Temple's inequality by Wick ordering in two dimensions

(a) A particle in two dimensions has H = −∇² + V with V = x⁴/2 + x²y²/2 + 2y⁴ + 4y² (ħ²/2m = 1). E₀ is its lowest energy. Enclose E₀ from the mean and variance of H in a Gaussian.
(b) As in (a), with V = x⁴/2 + x²y²/2 + 2y⁴ + x² + 4y².
(c) As in (a), with V = x⁴/2 + x²y²/2 + 2y⁴ + 4x² + 4y².

Bounds are rounded outwards (lower ones down, upper ones up), and energy variances are rounded up. Gaps and percentages come from the rounded numbers as printed.

(a) The ground state is unchanged by every reversal of coordinates that keeps V; let E₁ be the next such level. With V₀ = 9x²/4 + 25y²/4,
  V − V₀ = (1/2)(x² + y²/2 − 9/4)² + (15/8)(y² − 3/10)² − 27/10
V₀'s first such excited state is the one that grows as x² times its Gaussian, at 3/2 + 5/2 + 3 + 3 = 10, so E₁ ≥ 10 − 27/10 = 73/10 = ρ. If E₁ ≥ ρ, then (H − E₀)(H − ρ) ≥ 0, so a state of mean energy η < ρ and variance σ² gives Temple's bounds η − σ²/(ρ − η) ≤ E₀ ≤ η.

If a Gaussian φ² gives x the variance α, the Wick powers :x²: = x² − α, :x³: = x³ − 3αx and :x⁴: = x⁴ − 6αx² + 3α² are orthogonal, with ⟨(:xⁿ:)²⟩ = n!αⁿ. Mixed powers are their products. In them, the constant term of Hφ/φ is η and the rest gives σ².

Take φ = e^(−x²/2 − 3y²/2), with variances (1/2, 1/6). Then
  Hφ/φ = x⁴/2 + x²y²/2 + 2y⁴ − x² − 5y² + 4
    = (1/2):x⁴: + (1/2):x²y²: + 2:y⁴: + (7/12):x²: − (11/4):y²: + 13/4
  σ² = (1/2)²(3/2) + (1/2)²(1/36) + 2²(1/54) + (7/12)²(1/2) + (11/4)²(1/18) ≤ 1.05
with 40% of that from :y²:. So η = 13/4 and E₀ ≥ 13/4 − 1.05/(73/10 − 13/4) = 323/108 > 2.990.

Take φ = e^(−2x²/3 − 4y²/3), with variances (3/8, 3/16). Then
  Hφ/φ = x⁴/2 + x²y²/2 + 2y⁴ − 16x²/9 − 28y²/9 + 4
    = (1/2):x⁴: + (1/2):x²y²: + 2:y⁴: − (161/288):x²: − (97/144):y²: + 821/256
  σ² = (1/2)²(243/512) + (1/2)²(81/4096) + 2²(243/8192) + (161/288)²(9/32) + (97/144)²(9/128) ≤ 0.363
with 33% of that from :x⁴:. So η = 821/256 and E₀ ≥ 821/256 − 0.363/(73/10 − 821/256) > 3.118.

So 3.118 ≤ E₀ ≤ 3.208, a gap of 2.8% of the zero-point energy. Numerically (uncertified) E₀ ≈ 3.1696. On the same scale the lower bounds 2.990 and 3.118 miss it by 5.7% and 1.6%, and the upper bounds 3.250 and 3.208 by 2.5% and 1.2%.

(b) With V₀ = 9x²/4 + 25y²/4,
  V − V₀ = (1/2)(x² + y²/2 − 5/4)² + (15/8)(y² − 13/30)² − 17/15
V₀'s first such excited state is the one that grows as x² times its Gaussian, at 3/2 + 5/2 + 3 + 3 = 10, so E₁ ≥ 10 − 17/15 > 44/5 = ρ.

Take φ = e^(−x² − 3y²/2), with variances (1/4, 1/6). Then
  Hφ/φ = x⁴/2 + x²y²/2 + 2y⁴ − 3x² − 5y² + 5
    = (1/2):x⁴: + (1/2):x²y²: + 2:y⁴: − (13/6):x²: − (23/8):y²: + 355/96
  σ² = (1/2)²(3/32) + (1/2)²(1/144) + 2²(1/54) + (13/6)²(1/8) + (23/8)²(1/18) ≤ 1.15
with 51% of that from :x²:. So η = 355/96 and E₀ ≥ 355/96 − 1.15/(44/5 − 355/96) > 3.472.

Take φ = e^(−3x²/4 − 5y²/4), with variances (1/3, 1/5). Then
  Hφ/φ = x⁴/2 + x²y²/2 + 2y⁴ − 5x²/4 − 9y²/4 + 4
    = (1/2):x⁴: + (1/2):x²y²: + 2:y⁴: − (3/20):x²: + (19/60):y²: + 268/75
  σ² = (1/2)²(8/27) + (1/2)²(4/225) + 2²(24/625) + (3/20)²(2/9) + (19/60)²(2/25) ≤ 0.246
with 62% of that from :y⁴:. So η = 268/75 and E₀ ≥ 268/75 − 0.246/(44/5 − 268/75) > 3.526.

So 3.526 ≤ E₀ ≤ 3.574, a gap of 1.3% of the zero-point energy. Numerically (uncertified) E₀ ≈ 3.5603. On the same scale the lower bounds 3.472 and 3.526 miss it by 2.5% and 0.96%, and the upper bounds 3.698 and 3.574 by 3.9% and 0.38%.

(c) With V₀ = 4x² + 4y²,
  V − V₀ = (1/2)(x² + y²/2)² + 15y⁴/8
V₀'s first such excited state is the one that grows as x² times its Gaussian, at 2 + 2 + 4 + 4 = 12, so E₁ ≥ 12 = ρ.

Take φ = e^(−x² − 3y²/2), with variances (1/4, 1/6). Then
  Hφ/φ = x⁴/2 + x²y²/2 + 2y⁴ − 5y² + 5
    = (1/2):x⁴: + (1/2):x²y²: + 2:y⁴: + (5/6):x²: − (23/8):y²: + 427/96
  σ² = (1/2)²(3/32) + (1/2)²(1/144) + 2²(1/54) + (5/6)²(1/8) + (23/8)²(1/18) ≤ 0.646
with 71% of that from :y²:. So η = 427/96 and E₀ ≥ 427/96 − 0.646/(12 − 427/96) > 4.3623.

Take φ = e^(−9x²/8 − 5y²/4), with variances (2/9, 1/5). Then
  Hφ/φ = x⁴/2 + x²y²/2 + 2y⁴ − 17x²/16 − 9y²/4 + 19/4
    = (1/2):x⁴: + (1/2):x²y²: + 2:y⁴: − (71/240):x²: + (47/180):y²: + 23761/5400
  σ² = (1/2)²(128/2187) + (1/2)²(16/2025) + 2²(24/625) + (71/240)²(8/81) + (47/180)²(2/25) ≤ 0.185
with 83% of that from :y⁴:. So η = 23761/5400 and E₀ ≥ 23761/5400 − 0.185/(12 − 23761/5400) > 4.3758.

So 4.3758 ≤ E₀ ≤ 4.4002, a gap of 0.56% of the zero-point energy. Numerically (uncertified) E₀ ≈ 4.39201. On the same scale the lower bounds 4.3623 and 4.3758 miss it by 0.68% and 0.37%, and the upper bounds 4.4480 and 4.4002 by 1.3% and 0.19%.